Spin-3/2 Ising model on the close-packed bilayer, with J₁, J₁′, J₂ and D

The infinite close-packed bilayer consists of the integer points (x, y, z) with z = 0 or 1 and x − y ≡ z mod 3, with metric R² = x² + xy + y² + 2z². Each site has a doubled spin S = ±1 or ±3, and H = Σ J SᵢSⱼ + Σ D Sᵢ², counting each pair once, with couplings labelled by symmetry class.

class | R² | example | pairs per site
1 | 3 | (0,0,0) to (1,1,0), Δz = 0 | 3
1′ | 3 | (0,0,0) to (1,0,1), Δz = ±1 | 3/2
2 | 6 | (0,0,0) to (0,2,1) | 3/2

Bound the ground-state energy per site, E₀, for (J₁, J₁′, J₂, D) = (3, −1, 1, 1), (4, −4, −1, 8), (4, 3, 1, −1) and (8, 5, 1, 7).

With spatial averages Q = ⟨S²⟩ and C = ⟨SᵢSⱼ⟩, the energy per site is E = 3J₁C₁ + (3/2)J₁′C₁′ + (3/2)J₂C₂ + DQ. An inequality that holds in every state of a small cluster can be averaged over all the cluster's symmetry images. That makes it a linear constraint on these moments in any configuration, periodic or not. Below, a, b, c, … are the values on a cluster's sites, in order, and brackets give the classes of their pairs. Each step adds a constraint that the last optimum violates, and minimizes E again. The steps were picked from a wider search, with the final certificate known.

For (3, −1, 1, 1), E = Q + 9C₁ − (3/2)C₁′ + (3/2)C₂. Term by term, E ≥ −107 at the moments (Q, C₁, C₁′, C₂) = (1, −9, 9, −9).
On the pair a (0,0,0), b (0,2,1) [in class 2], ⟨(a+b)²⟩ = 2Q + 2C₂, so L₁ = Q + C₂ ≥ 0. It was −8 at the last optimum; now linear programming gives E ≥ −99 at (9, −9, 9, −9).
On the equilateral triangle a (0,0,0), b (1,1,0), c (−1,2,0) [all pairs in class 1], ⟨(a+b+c)²⟩ = 3Q + 6C₁ ≥ 1, as the sum is odd, so L₂ = −1 + 3Q + 6C₁ ≥ 0. It was −28; now E ≥ −57 at (9, −13/3, 9, −9).
On (0,0,0), (1,1,0), (1,0,1) [ab in class 1; ac, bc in 1′], (a+b−c)² ≥ 1 gives L₃ = −1 + 3Q + 2C₁ − 4C₁′ ≥ 0. It was −56/3; now E ≥ −50 at (9, −13/3, 13/3, −9).
On the sites of L₂, ab + ac + bc ≥ −9 in all 4³ states, so L₄ = 3 + C₁ ≥ 0. It was −4/3; now E ≥ −39 at (9, −3, 5, −9).
On the regular tetrahedron a (2,−1,0), b (0,0,0), c (1,1,0), d (1,0,1) [ab, ac, bc in 1; ad, bd, cd in 1′], ⟨(a+b+c−d)²⟩ = 4Q + 6C₁ − 6C₁′, so L₅ = 2Q + 3C₁ − 3C₁′ ≥ 0. It was −6; now E ≥ −36 at (9, −3, 3, −9).
The certificate is E + 36 = (15/2)L₄ + (1/2)L₅ + (3/2)(9 + C₂), in which no term is negative. From above, a search of periodic cells suggests S = −3 where x + y + z ≡ 0 mod 2; otherwise S = +3 (4-site cell). Per cell SᵢSⱼ sums to −36 over 12, 18 over 6 and −54 over 6 pairs, which matches the optimum, so E₀ = −36.
Relative to the ordering energy (a uniformly random configuration’s energy minus this one’s), 5 + 36 = 41, the gap went 173%, 154%, 51%, 34%, 7.3%, 0, and dropping one constraint reopens it to 24% (L₄) or 7.3% (L₅). For general couplings the multipliers are J₁′ + D on L₁, (6J₁ + 3J₁′)/2 on L₄, −J₁′/2 on L₅ and (3J₂ − 2J₁′ − 2D)/2 on (9 + C₂). Varying J₁′ alone, the proof holds for −1 ≤ J₁′ ≤ 0.

For (4, −4, −1, 8), E = 8Q + 12C₁ − 6C₁′ − (3/2)C₂. With L₁ to L₅, E ≥ −23/2 at (1, −1/3, 1/3, 9).
On (0,0,0), (1,1,0), (0,2,1) [ab in 1; bc in 1′; ac in 2], (a+b−c)² ≥ 1 gives L₆ = −1 + 3Q + 2C₁ − 2C₁′ − 2C₂ ≥ 0. It was −52/3; now E ≥ 1/6 at (19/3, −3, 11/9, 43/9).
On a (0,0,0), b (1,1,0), c (−1,2,0), d (1,0,1), e (0,2,1) [ab, ac, bc, de in 1; ad, bd, be, ce in 1′; ae, cd in 2], ⟨(a+b+c−d−e)²⟩ = 5Q + 8C₁ − 8C₁′ − 4C₂ ≥ 1, so L₇ = −1 + 5Q + 8C₁ − 8C₁′ − 4C₂ ≥ 0. It was −200/9; now E ≥ 5/2 at (1, −1/3, 1/3, −1/3).
The certificate is E − 5/2 = L₂ + L₅ + (3/8)L₇ + (9/8)(−1 + Q). Take S = −1 where y ≡ 0, 1 mod 4; otherwise S = +1 (8-site cell). Per cell SᵢSⱼ sums to −8 over 24, 4 over 12 and −4 over 12 pairs, which matches the optimum, so E₀ = 5/2.
Relative to the ordering energy, 40 − 5/2 = 75/2, the gap went 37%, 6.2%, 0, and dropping one constraint reopens it to 43% (L₂) or 6.2% (L₇). Dropping just L₅ costs nothing. As C₁ = −1/3 + (1/6)L₂ − (1/2)(−1 + Q), any configuration within ε of E₀ has −1/3 − (4/9)ε ≤ C₁ ≤ −1/3 + (1/6)ε.

For (4, 3, 1, −1), E = −Q + 12C₁ + (9/2)C₁′ + (3/2)C₂. With L₁ to L₇, E ≥ −99 at (9, −3, −9, −9).
On the sites of L₃, (a+b+c)² ≥ 1 gives L₈ = −1 + 3Q + 2C₁ + 4C₁′ ≥ 0. It was −16; now E ≥ −81 at (9, −3, −5, −9).
On the sites of L₆, (a+b+c)² ≥ 1 gives L₉ = −1 + 3Q + 2C₁ + 2C₁′ + 2C₂ ≥ 0. It was −8; now E ≥ −75 at (9, −3, −5, −5).
On the sites of L₅, ⟨(a+b+c+d)²⟩ = 4Q + 6C₁ + 6C₁′, so L₁₀ = 2Q + 3C₁ + 3C₁′ ≥ 0. It was −6; now E ≥ −69 at (9, −3, −3, −7).
On the square a (0,0,0), b (1,1,0), c (−1,1,1), d (0,2,1) [ab, cd in 1; ac, bd in 1′; ad, bc in 2], ⟨(a+b+c+d)²⟩ = 4Q + 4C₁ + 4C₁′ + 4C₂, so L₁₁ = Q + C₁ + C₁′ + C₂ ≥ 0. It was −4; now E ≥ −63 at (9, −3, −3, −3).
On the regular octahedron a (0,0,0), b (1,1,0), c (−1,2,0), d (1,0,1), e (−1,1,1), f (0,2,1) [ab, ac, bc, de, df, ef in 1; ad, ae, bd, bf, ce, cf in 1′; af, be, cd in 2], ⟨(a+b+c+d+e+f)²⟩ = 6Q + 12C₁ + 12C₁′ + 6C₂, so L₁₂ = Q + 2C₁ + 2C₁′ + C₂ ≥ 0. It was −6; now E ≥ −54 at (9, −3, −3, 3).
The certificate is E + 54 = (15/2)L₄ + (1/2)L₁₀ + (3/2)L₁₂ + (7/2)(9 − Q). Take S = −3 where y + 2z ≡ 0, 1 mod 4; otherwise S = +3 (8-site cell). Per cell SᵢSⱼ sums to −72 over 24, −36 over 12 and 36 over 12 pairs, which matches the optimum, so E₀ = −54.
Relative to the ordering energy, −5 + 54 = 49, the gap went 92%, 55%, 43%, 31%, 18%, 0, and dropping one constraint reopens it to 20% (L₄), 6.1% (L₁₀) or 18% (L₁₂). The simpler choice of S = −3 where x + y + z ≡ 0 mod 2; otherwise S = +3 (4-site cell) has moments (9, −3, 3, −9), so the certificate's nonzero term is L₁₀ = 18, and it lies (1/2)·18 = 9 above the lower bound.

For (8, 5, 1, 7), E = 7Q + 24C₁ + (15/2)C₁′ + (3/2)C₂. With L₁ to L₁₂, E ≥ −101/3 at (19/3, −3, −11/9, 19/9).
On a (1,−2,0), b (2,−1,0), c (0,0,0), d (3,0,0), e (1,1,0), f (−1,2,0), g (1,0,1), add these lines, whose means follow the arrows:
  9(b² + c² + e²) + 3(a² + d² + f²) + g² → 37Q
  18(bc + be + ce) + 12(ab + ac + bd + cf + de + ef) → 126C₁
  −4(ag + dg + fg) → −12C₂
Over 4⁷ states the least sum is −153, so L₁₃ = 153 + 37Q + 126C₁ − 12C₂ ≥ 0. It was −16; now E ≥ −357/11 at (75/11, −3, −17/11, 25/11).
On a cluster of 8 sites, optimized weights (not listed), checked on all 4⁸ states, give L₁₄ = 117 + 63Q + 156C₁ + 60C₁′ − 4C₂ ≥ 0. It was −256/11; now E ≥ −13473/431 at (2799/431, −3, −381/431, 549/431).
The certificate is E + 13473/431 = (10815/1724)L₄ + (1905/862)L₁₂ + (145/3448)L₁₃ + (177/3448)L₁₄. Take S = −1 where y + 5z ≡ 0, 2 mod 10; S = +1 for 5, 7; S = −3 for 3, 6, 9; otherwise S = +3 (20-site cell). Per cell SᵢSⱼ sums to −164 over 60, −22 over 30 and 34 over 30 pairs, and the moments are (29/5, −41/15, −11/15, 17/15), so −13473/431 ≤ E₀ ≤ −144/5. The gap, (10815/1724)·(4/15) + (145/3448)·(48/5) + (177/3448)·(112/15) = 5301/2155, comes from L₄ = 4/15, L₁₃ = 48/5 and L₁₄ = 112/15. The search did not close it.
Relative to the ordering energy, 35 + 144/5 = 319/5, the gap went 7.6%, 5.7%, 3.9%, and dropping one constraint widens it to 11% (L₄), 16% (L₁₂), 4.1% (L₁₃) or 5.7% (L₁₄). The simpler choice of S = −1 where 3x + z ≡ 1 mod 9; S = +1 for 0; S = −3 for 6, 7; otherwise S = +3 (6-site cell) has moments (19/3, −3, −1/9, −1/9), so the certificate's nonzero terms are L₁₃ = 32/3 and L₁₄ = 376/9, and it lies (145/3448)·(32/3) + (177/3448)·(376/9) = 3353/1293 above the lower bound.

The searches whose results were kept took 0.8 s.